Two unequal rooms joined by one door

The hard box 0 < x < 7, 0 < y < 6 has a thin hard wall at x = 4, open for 0 < y < 5. Bound the lowest levels of the continuum −∇².

Bounds, including those on the lowest level's shift, are rounded outwards (lower ones down, upper ones up). Gaps, percentages and the shift come from the printed numbers.

Without the wall, the first levels are 85π²/1764 = 0.4756 and 193π²/1764 = 1.080. With the door shut, the first is 13π²/144 = 0.8910. At energy E, the mode sin qy with q = mπ/6 has κ = √(q² − E), and with unit value at the wall and zero at both ends, its slope drops there by D = κ(coth 4κ + coth 3κ).

Weinstein's method lowers the levels by relaxing ψ = 0 on the wall to the single condition ∫gψ dy = 0. Take g = 6 on (5, 5.25) and 1 on (5.25, 6), so that G = ∫g sin qy dy = [6 cos(5q) − 5 cos(21q/4) − cos(6q)]/q. At E = 0.508:

m | κ | D | G | G²/D ≤
1 | 0.48357i | −0.1256 | 0.8083 | −5.201
2 | 0.7672 | 1.553 | −1.4663 | 1.385
3 | 1.3998 | 2.800 | 1.855 | 1.229
4 | 1.9694 | 3.939 | −1.910 | 0.927
5 | 2.519 | 5.038 | 1.636 | 0.532
6 | 3.0597 | 6.119 | −1.103 | 0.199
7 | 3.595 | 7.190 | 0.430 | 0.026
8 | 4.1277 | 8.255 | 0.239 | 0.007
9 | 4.658 | 9.316 | −0.768 | 0.064
10 | 5.187 | 10.37 | 1.057 | 0.108

The later terms add at most 0.618, for a total of at most −0.106. A negative total means that the constraint removes the one level below E, so λ₁ ≥ 0.508. From above, let ψ solve −∇²ψ = Eψ in each room. Across the door it is piecewise linear, with 0 at the ends and 2 at 2.5 and 1 at 4.5. Its transform is F = [13/10 sin(5q/2) + 3/2 sin(9q/2) − 2 sin(5q)]/q². At E = 0.522:

m | κ | D | F | F²D ≤
1 | 0.49784i | −0.1841 | 4.8015 | −4.244
2 | 0.7580 | 1.536 | 0.8043 | 0.994
3 | 1.3948 | 2.790 | −0.7533 | 1.584
4 | 1.966 | 3.932 | 0.1382 | 0.076
5 | 2.5163 | 5.033 | −0.2516 | 0.319
6 | 3.0574 | 6.115 | 0.2837 | 0.493
7 | 3.5933 | 7.187 | 0.021 | 0.004
8 | 4.126 | 8.252 | −0.1629 | 0.219
9 | 4.6567 | 9.313 | 0.0964 | 0.087
10 | 5.186 | 10.37 | −0.0942 | 0.093

The later terms add at most 0.342, for a total of at most −0.033. This has the sign of ∫|∇ψ|² − Eψ², so λ₁ ≤ 0.522. With several functions of each kind the sums become matrices, whose negative eigenvalues count the levels. The first row below starts afresh, with a constant g on each piece of wall and a single hat function in each door, and later rows subdivide these, most finely near the wall's tips.

functions g, ψ | λ₁ | λ₂ | λ₃ | λ₄ | λ₁'s gap/shift | time
1, 1 | 0.501 to 0.546 | 1.083 to 1.090 | 1.38 to 1.71 | 1.91 to 2.05 | 12% | 0.1 s
3, 3 | 0.508 to 0.521 | 1.084 to 1.088 | 1.40 to 1.56 | 1.922 to 1.978 | 3.4% | 0.1 s
6, 7 | 0.5103 to 0.5124 | 1.084 to 1.086 | 1.412 to 1.427 | 1.923 to 1.928 | 0.55% | 0.2 s
13, 15 | 0.51084 to 0.51107 | 1.084 to 1.085 | 1.414 to 1.417 | 1.923 to 1.925 | 0.061% | 0.2 s

The shift of λ₁ from the shut room is 0.3799 to 0.3802, and the table divides by the first. That is 91% of what removing the wall would give, with 83% of it open.